Effective mass along ∇x from the ground state's density, in a simple cubic lattice with space group P2₁3

In the infinite continuum, H = −∇² + (∇²√ρ)/√ρ has ground state √ρ, where

ρ = 1 + 0.06 C₁ − 0.1 C₂
C₁ = sin(x + y) + sin(x − y) + cyclic
C₂ = cos(2x + y) − cos(2x − y) + cyclic

For small k along ∇x the lowest band is φ|k|². Bound φ = m/m*, which is also a mean-field condensate's superfluid fraction at this density. “+ cyclic” adds the two images, under x → y → z → x, of all the terms before it in its sum.

Bounds are rounded outwards (lower ones down, upper ones up). Percentages come from the printed numbers.

For periodic u, the state √ρ exp(iκ(x + u)) has energy κ²J, where J = ⟨ρ|∇(x + u)|²⟩ is a mean over the cell. The best u is exact to order κ², so φ = min J. Subdividing the cell proves 0.36 ≤ ρ ≤ 1.64, so φ ≥ 0.36. By Cauchy–Schwarz, any conserved current also gives a lower bound. A uniform one gives φ ≥ 1/⟨1/ρ⟩ ≥ 0.95, and straight streamlines (Leggett) the mean of each line's harmonic mean, φ ≥ 0.96. At fixed x, ρ averages to 1, so no u(x) improves on φ ≤ 1.

Any u has a residual r = ∇·ρ∇(x + u), and correcting it would lower J by exactly ⟨r (−∇·ρ∇)⁻¹ r⟩. Replacing ρ there by its extremes puts the minimum between J − R/0.36 and J − R/1.64, where R = ⟨r (−∇²)⁻¹ r⟩. These 30 waves are needed, with −∇²f = tf:

wave | t | mean square
f₁ = cos x cos y | 2 | 1/4
f₂ = sin x sin z | 2 | 1/4
f₃ = cos 2x sin y | 5 | 1/4
f₄ = cos x sin 2z | 5 | 1/4
f₅ = cos z | 1 | 1/2
f₆ = cos y sin z | 2 | 1/4
f₇ = cos x sin y sin z | 3 | 1/8
f₈ = sin 2x | 4 | 1/2
f₉ = cos 2x cos z | 5 | 1/4
f₁₀ = sin x sin 2y | 5 | 1/4
f₁₁ = cos 2x cos y sin z | 6 | 1/8
f₁₂ = cos x sin 2y cos z | 6 | 1/8
f₁₃ = sin x sin y sin 2z | 6 | 1/8
f₁₄ = sin 2x cos 2y | 8 | 1/4
f₁₅ = sin 2x cos 2z | 8 | 1/4
f₁₆ = cos 2x cos 2y cos z | 9 | 1/8
f₁₇ = sin 2x cos y sin 2z | 9 | 1/8
f₁₈ = sin x sin 2y cos 2z | 9 | 1/8
f₁₉ = cos 3z | 9 | 1/2
f₂₀ = cos 3x sin y sin z | 11 | 1/8
f₂₁ = cos x sin 3y sin z | 11 | 1/8
f₂₂ = cos x sin y sin 3z | 11 | 1/8
f₂₃ = sin 3x sin 2y | 13 | 1/4
f₂₄ = cos 2x cos 3z | 13 | 1/4
f₂₅ = sin 3x sin y sin 2z | 14 | 1/8
f₂₆ = cos 2x cos 3y sin z | 14 | 1/8
f₂₇ = cos x sin 2y cos 3z | 14 | 1/8
f₂₈ = sin 4x | 16 | 1/2
f₂₉ = sin 4x cos 2y | 20 | 1/4
f₃₀ = sin 2x cos 4z | 20 | 1/4

∇x·∇C₁ = 2 f₁ − 2 f₂ and ∇x·∇C₂ = −4 f₃ − 2 f₄. So u = 0 has r = 0.12 f₁ − 0.12 f₂ + 0.4 f₃ + 0.2 f₄ and R = 0.12²×(1/4)/2 + 0.12²×(1/4)/2 + 0.4²×(1/4)/5 + 0.2²×(1/4)/5 ≈ 0.01360, giving 0.962 ≤ φ ≤ 0.992. Next vary u in f₁, f₂, f₃ and f₄.

−∇·(C₁∇f₁) = f₆ + f₈ + 3 f₁₁ + 3 f₁₂ + 2 f₁₄
−∇·(C₂∇f₁) = −(1/2) f₁₀ − 3 f₁₇ − 4 f₂₁ − (5/2) f₂₃
−∇·(C₁∇f₂) = f₆ + f₈ − 3 f₁₁ + 3 f₁₃ − 2 f₁₅
−∇·(C₂∇f₂) = (1/2) f₅ + (1/2) f₉ − f₁₀ + 3 f₁₈ + (3/2) f₁₉ + 4 f₂₀ − (5/2) f₂₄
−∇·(C₁∇f₃) = 3 f₇ + 4 f₉ − 2 f₁₀ − 6 f₁₆ + 7 f₂₀ + 4 f₂₃
−∇·(C₂∇f₃) = −3 f₁₁ + 3 f₁₃ − 7 f₂₅ + 7 f₂₆ − 4 f₂₈ + 5 f₂₉
−∇·(C₁∇f₄) = f₅ + 3 f₇ + 2 f₉ + 6 f₁₇ − 3 f₁₉ + 7 f₂₂ − 4 f₂₄
−∇·(C₂∇f₄) = −f₈ − 3 f₁₂ − 3 f₁₃ − 7 f₂₅ + 7 f₂₇ + 5 f₃₀

With coefficients c₁, c₂, c₃ and c₄, J = 1 − 0.06 c₁ + 0.06 c₂ − 0.2 c₃ − 0.1 c₄ + 0.5 c₁² + 0.5 c₂² + 1.25 c₃² + 1.25 c₄². Near its minimum, u = 0.06 f₁ − 0.06 f₂ + 0.08 f₃ + 0.04 f₄ has J ≈ 0.986400 and
r = −0.0054 f₅ − 0.0216 f₇ − 0.004 f₈ − 0.027 f₉ + 0.0126 f₁₀ − 0.0456 f₁₁ − 0.0228 f₁₂ + 0.0228 f₁₃ − 0.0072 f₁₄ − 0.0072 f₁₅ + 0.0288 f₁₆ − 0.0324 f₁₇ − 0.018 f₁₈ − 0.0018 f₁₉ − 0.0576 f₂₀ − 0.024 f₂₁ − 0.0168 f₂₂ − 0.0342 f₂₃ + 0.0246 f₂₄ − 0.084 f₂₅ + 0.056 f₂₆ + 0.028 f₂₇ − 0.032 f₂₈ + 0.04 f₂₉ + 0.02 f₃₀.
Then R ≈ 0.000416 (its largest parts being 15% from f₂₅, 10% from f₁₁ and 9.1% from f₂₀), so 0.98524 ≤ φ ≤ 0.98615. The best u has the symmetry of ∇x·∇ρ, and all such waves up to a cutoff give:

symmetrized waves in u | J ≤ | φ ≥ | φ ≤ | width/(1 − φ) | time
14 with t ≤ 5 | 0.98632 | 0.98537 | 0.98612 | 5.3% | 3 ms
31 with t ≤ 9 | 0.98622 | 0.98553 | 0.98607 | 3.8% | 1 ms
76 with t ≤ 17 | 0.985984 | 0.985865 | 0.985958 | 0.66% | 10 ms
173 with t ≤ 29 | 0.9859391 | 0.9859287 | 0.9859368 | 0.058% | 8 ms
388 with t ≤ 51 | 0.98593473 | 0.98593428 | 0.98593464 | 0.0026% | 25 ms

So 1.01426601 ≤ m*/m ≤ 1.01426639. Second order in ρ − 1 gives 1 − 0.01360, which is provably too high, by about 3.3% of 1 − φ.

Changing the modulation gives:

ρ | second order | certified φ
1 + 0.03 C₁ − 0.05 C₂ | 0.9966 | [0.9965, 0.9966]
1 − 0.1 C₂ | 0.9900 | [0.9898, 0.9899]
1 + 0.06 C₁ | 0.9964 | [0.9963, 0.9964]